Three bosons on a ring with a barrier

Three bosons (ħ = m = 1) move in the continuum on a ring of circumference 8, with −4 ≤ x ≤ 4, in the potential v(x) = 0.2χ[−0.25, 0.25], where χ is 1 on its interval and 0 elsewhere. They have the softened dipolar repulsion w(r) = 0.5/(r² + 0.5625)^(3/2) along the chord r = (8/π)|sin(πΔx/8)|. E is the lowest level without flux. What does a flux Φ of half a quantum do?

Bounds, including those on w and one-particle levels, are rounded outwards (lower ones down, upper ones up). Tabulated gaps come from the printed numbers.

The lowest one-particle levels are:
Φ | orbital | free wavenumber | energy to first order in v | certified at least
0 | 1 | 0 | 0 + 0.013 | 0.011
0 | 2, 3 | ±(1/4)π | 0.308 + 0.013 ± 0.012 | 0.308, 0.332
0 | 4, 5 | ±(1/2)π | 1.234 + 0.012 ± 0.011 | 1.234, 1.257
½ | 1, 2 | ±(1/8)π | 0.077 + 0.013 ± 0.012 | 0.077, 0.100
Dropping w gives E ≥ 3 × 0.011 = 0.033, and w ≥ w(8/π) ≥ 0.026 for each of three pairs raises that to 0.111.

A preliminary trial state gives E ≤ 0.55. Bazley's inequality w ≥ P[P(w + c)⁻¹P]⁻¹P − c holds for any projection P and shift c > 0. If P keeps the orbital products with energy under the cutoff 0.55 + 3c, all others stay at or above 0.55, and a finite matrix gives the bound. Projected singly, the pairs in the orbitals (1,1,1), even or odd under exchange, would trade means for harmonic means:
pair | number | ⟨w⟩ | 1/⟨1/(w + 0.02)⟩ − 0.02
(1,1) even | 3 | 0.234 | 0.070
First order is about 0.033 + 3 × 0.234 ≈ 0.735. The cutoff 0.61 keeps three states and gives 0.243. The best trial state's main configurations in the first eight orbitals have these uncertified weights.
orbitals | energy | in that matrix's lowest state | in the best trial state
(1,1,1) | 3 × 0.011 = 0.033 | 0.9965 | 0.8610
(1,2,2) | 0.011 + 2 × 0.308 = 0.627 | left out | 0.0630
(1,3,3) | 0.011 + 2 × 0.332 = 0.675 | left out | 0.0542
(1,1,3) | 2 × 0.011 + 0.332 = 0.354 | 0.0035 | 0.0059
(2,3,4) | 0.308 + 0.332 + 1.234 = 1.874 | left out | 0.0050
(1,4,4) | 0.011 + 2 × 1.234 = 2.479 | left out | 0.0027
(2,2,5) | 2 × 0.308 + 1.257 = 1.873 | left out | 0.0026
all others | – | under 0.0005 | 0.0056

Rayleigh–Ritz gives upper bounds, and gaps are relative to w's effect, 0.515.
c | cutoff | states | lower | upper | gap | time
0.02 | 0.61 | 3 | 0.24 | 0.73 | 95% | 70 ms
0.2 | 1.15 | 10 | 0.46 | 0.59 | 25% | 70 ms
0.7 | 2.65 | 25 | 0.533 | 0.552 | 3.7% | 70 ms
1.5 | 5.05 | 61 | 0.5418 | 0.5503 | 1.7% | 90 ms
3 | 9.55 | 158 | 0.5467 | 0.5483 | 0.31% | 80 ms
7 | 21.55 | 492 | 0.547755 | 0.547840 | 0.017% | 0.22 s
15 | 45.55 | 1419 | 0.5478124 | 0.5478152 | 0.00054% | 2.4 s
So 0.5478124 ≤ E ≤ 0.5478152. Even without w, the enclosures of the orbital energies would leave a gap of 1.1×10⁻⁶. The trial state has ⟨Σw⟩ ≈ 0.405 and largest natural occupations 2.721, 0.136, 0.121, 0.011.

The same method encloses the other state.
state | bound without w | main orbitals and weight | lower | upper | minus E
lowest level at Φ = ½ | 0.231 | (1,2,2), 58% | 0.7729741 | 0.7729767 | [0.2251589, 0.2251643]
The flux raises the ground state by between 0.2251589 and 0.2251643.

Other repulsions give:
w | ground state at Φ = 0 | at Φ = ½ | shift
0.05/(r² + 0.5625)^(3/2) | [0.10047, 0.10048] | [0.31698, 0.31700] | [0.21650, 0.21653]
0.125/(r² + 0.5625)^(3/2) | [0.19127, 0.19130] | [0.41576, 0.41579] | [0.22446, 0.22452]
0.25/(r² + 0.5625)^(3/2) | [0.32437, 0.32442] | [0.55066, 0.55071] | [0.22624, 0.22634]
0.75/(r² + 0.5625)^(3/2) | [0.73503, 0.73514] | [0.95843, 0.95853] | [0.22329, 0.22350]